Is there a complete gap above band 1 of a rhombohedral lattice with space group R3̄m?

An atom in the infinite continuum has H = −∇² + V with

V = 0.8 [cos(x + z) + cos(y − z) + cos(x − y − z)] + cos 3z.

The coordinates are the phases bᵢ·r of the conventional cell's reciprocal basis, so ∇² = ∂x² + ∂x∂y + ∂y² + 0.25∂z², with energies in units of ħ²b₁²/2m. Reciprocal vectors G = (h, j, l) have integer entries with j + l − h divisible by 3, and |G|² = h² + hj + j² + 0.25l². Bound Δ = min E₂(k) − max E₁(k), over the whole Brillouin zone of the primitive cell. Γ is the point k = 0.

Bounds are rounded outwards (lower ones down, upper ones up), and squared distances are rounded up. Percentages and bounds on Δ come from the printed numbers, unless marked “before rounding” or “by slope”.

Term by term, V ≥ v = −(0.8×3 + 1×1) = −3.4. Treated as separate oscillators (uncertified), the wells give Δ ≈ 1.6.

well at (in units of π) | per primitive cell | V | curvatures κ | quanta √(2κ) | lowest level
(0, 0, 1) | 1 | −3.40 | 1.20, 1.20, 2.85 | 1.55, 1.55, 2.39 | −0.66

Symmetry and time reversal leave 1/12 of the zone, a polyhedron with corners (5/12, 5/12, 0), (0, 0, 3/2), (0, 0, −3/2), (3/4, 0, −1/2), (1/4, 0, 3/2), (1/4, 0, −3/2), (2/3, 1/6, −1/2), (1/6, 1/6, 3/2) and (1/6, 1/6, −3/2), where |k|² ≤ 31/48. Plane waves up to a cutoff give upper bounds. On the rest H(k) ≥ d(G) = (|G| − |k|max)² − 3.4. If every d exceeds 0.4, subtracting Σ V|G⟩⟨G|V/(d − 0.4) over them (Schur) gives a lower matrix, whose levels below 0.4 are lower bounds at every k. Where a coarse search puts the edges, the two matrices give:

G² up to | waves | least d | E₁ at (0, 0, 3/2) | E₂ at (1/2, 0, 1/2)
4.25 | 27 | (√5 − 0.804)² − 3.4 ≈ −1.3 | ≤ −0.753, no lower bound | ≤ 0.175, no lower bound
7.25 | 69 | (√8 − 0.804)² − 3.4 ≈ 0.7 | [−1.628, −0.927] | [−1.479, 0.055]
12 | 143 | (√13.25 − 0.804)² − 3.4 ≈ 4.6 | [−0.9531, −0.9476] | [0.0433, 0.0446]
19.25 | 281 | (√20 − 0.804)² − 3.4 ≈ 10.1 | [−0.95018, −0.95005] | [0.044067, 0.044087]

With 281 waves, the symmetry points and corners show that Δ ≤ 0.045 + 0.951 = 0.996:

k | levels for V = 0 | E₁ | E₂
Γ | 0, 5/4 (×6) | [−1.021, −1.020] | [0.327, 0.328]
(1/2, 0, 1/2) | 5/16 (×2) | [−0.986, −0.985] | [0.044, 0.045]
(0, 1/2, 1) | 1/2 (×2) | [−0.962, −0.961] | [0.100, 0.101]
(0, 0, 3/2) | 9/16 (×2) | [−0.951, −0.950] | [0.216, 0.217]
(5/12, 5/12, 0) | 25/48 (×3) | [−0.964, −0.963] | [0.114, 0.115]
(3/4, 0, −1/2) | 5/8 (×3) | [−0.953, −0.952] | [0.144, 0.145]
(2/3, 1/6, −1/2) | 31/48 (×4) | [−0.955, −0.954] | [0.142, 0.143]

In between, use that H(k) − |k|² is affine in k. Cut the domain into seven cells and freeze the lowest state of each centre. Its energy is at least E₁ and convex in k, so the corners prove E₁ ≤ −0.160:

corners (worst 6 cells) | top Ritz value there
(5/12, 5/12, 0), (0, 0, 3/2), (0, 0, −3/2), (1/4, 0, −3/2) | −0.700, −0.160, −0.602, −0.628
(5/12, 5/12, 0), (0, 0, 3/2), (3/4, 0, −1/2), (1/4, 0, −3/2) | −0.833, −0.227, −0.781, −0.477
(5/12, 5/12, 0), (0, 0, −3/2), (1/4, 0, −3/2), (1/6, 1/6, −3/2) | −0.513, −0.815, −0.893, −0.912
(5/12, 5/12, 0), (0, 0, 3/2), (1/4, 0, 3/2), (1/6, 1/6, 3/2) | −0.519, −0.812, −0.897, −0.911
(5/12, 5/12, 0), (0, 0, 3/2), (3/4, 0, −1/2), (1/4, 0, 3/2) | −0.768, −0.603, −0.566, −0.741
(5/12, 5/12, 0), (3/4, 0, −1/2), (2/3, 1/6, −1/2), (1/6, 1/6, −3/2) | −0.828, −0.893, −0.924, −0.668

For E₂, cut the domain afresh, and in each cell add to the lower matrix a large multiple of the projector on the centre's lowest state. That has rank one, so the least eigenvalue μ is still at most E₂. For any point c, μ − |k − c|² is concave in k, so its least value at the corners bounds the whole cell. With rounded entries this gives E₂ ≥ −0.557:

corners (worst 6 cells) | μ there | c | squared distance to c | least difference
(5/12, 5/12, 0), (0, 0, 3/2), (0, 0, −3/2), (1/4, 0, −3/2) | −0.075, −0.041, 0.101, 0.092 | (0.12, 0, 0.09) | 0.388, 0.512, 0.647, 0.649 | −0.557
(5/12, 5/12, 0), (0, 0, 3/2), (3/4, 0, −1/2), (1/4, 0, −3/2) | 0.019, −0.063, 0.006, 0.134 | (0.11, 0, 0.13) | 0.400, 0.482, 0.509, 0.684 | −0.550
(5/12, 5/12, 0), (0, 0, 3/2), (3/4, 0, −1/2), (1/4, 0, 3/2) | 0.004, 0.018, −0.009, 0.104 | (0.38, 0, 0.48) | 0.248, 0.405, 0.377, 0.277 | −0.387
(5/12, 5/12, 0), (0, 0, 3/2), (1/4, 0, 3/2), (1/6, 1/6, 3/2) | −0.031, 0.117, 0.141, 0.142 | (0.24, 0.24, 0.65) | 0.200, 0.354, 0.236, 0.197 | −0.237
(5/12, 5/12, 0), (0, 0, −3/2), (1/4, 0, −3/2), (1/6, 1/6, −3/2) | −0.024, 0.119, 0.144, 0.142 | (0.24, 0.24, −0.65) | 0.200, 0.354, 0.236, 0.197 | −0.235
(5/12, 5/12, 0), (3/4, 0, −1/2), (1/4, 0, −3/2), (1/6, 1/6, −3/2) | 0.073, 0.069, 0.106, 0.114 | (0.34, 0.22, −0.72) | 0.190, 0.139, 0.229, 0.195 | −0.123

Conversely, E₁ ≥ −0.95018 at (0, 0, 3/2) and E₂ ≤ 0.044087 at (1/2, 0, 1/2), so Δ ≤ 0.994267. The slack is the distance to that, as a share of its size. Now bisect the worst cell repeatedly, each half keeping its parent's bound if that is better. Here the corner values and distances aren't rounded. For comparison, the last column uses only that √(E + 3.4) has slope at most 1 in k, with at least as many cells.

cells | max E₁ ≤ | min E₂ ≥ | Δ ≥ | slack | time | Δ ≥, by slope
7 + 7 | −0.160 | −0.555 | −0.395 | 140% | 0.2 s | −5.474
40 + 40 | −0.783 | −0.032 | 0.751 | 24% | 2.4 s | −1.766
200 + 200 | −0.913 | 0.042 | 0.955 | 3.9% | 12 s | −0.409
800 + 200 | −0.9464 | 0.0427 | 0.9891 | 0.52% | 19 s | 0.207

So 0.9891 ≤ Δ ≤ 0.994267, and the gap is complete. Before rounding, the cutoff's uncertainty in the two levels behind the upper bound makes up 2.7% of this interval. The cells that could still hold the edges are too spread out to locate them. The oscillator estimate is about 1.6 times the gap.

The same proof at other depths gives:

V scaled by | max E₁ | min E₂ | Δ
0.25 | [0.367, 0.411] | [0.364, 0.365] | [−0.047, −0.002]
0.5 | [−0.010, 0.026] | [0.329, 0.335] | [0.303, 0.345]
0.75 | [−0.455, −0.421] | [0.228, 0.230] | [0.649, 0.685]
1 | [−0.95018, −0.9464] | [0.0427, 0.044087] | [0.9891, 0.994267]

The gap opens between 0.25 and 0.5 times this depth.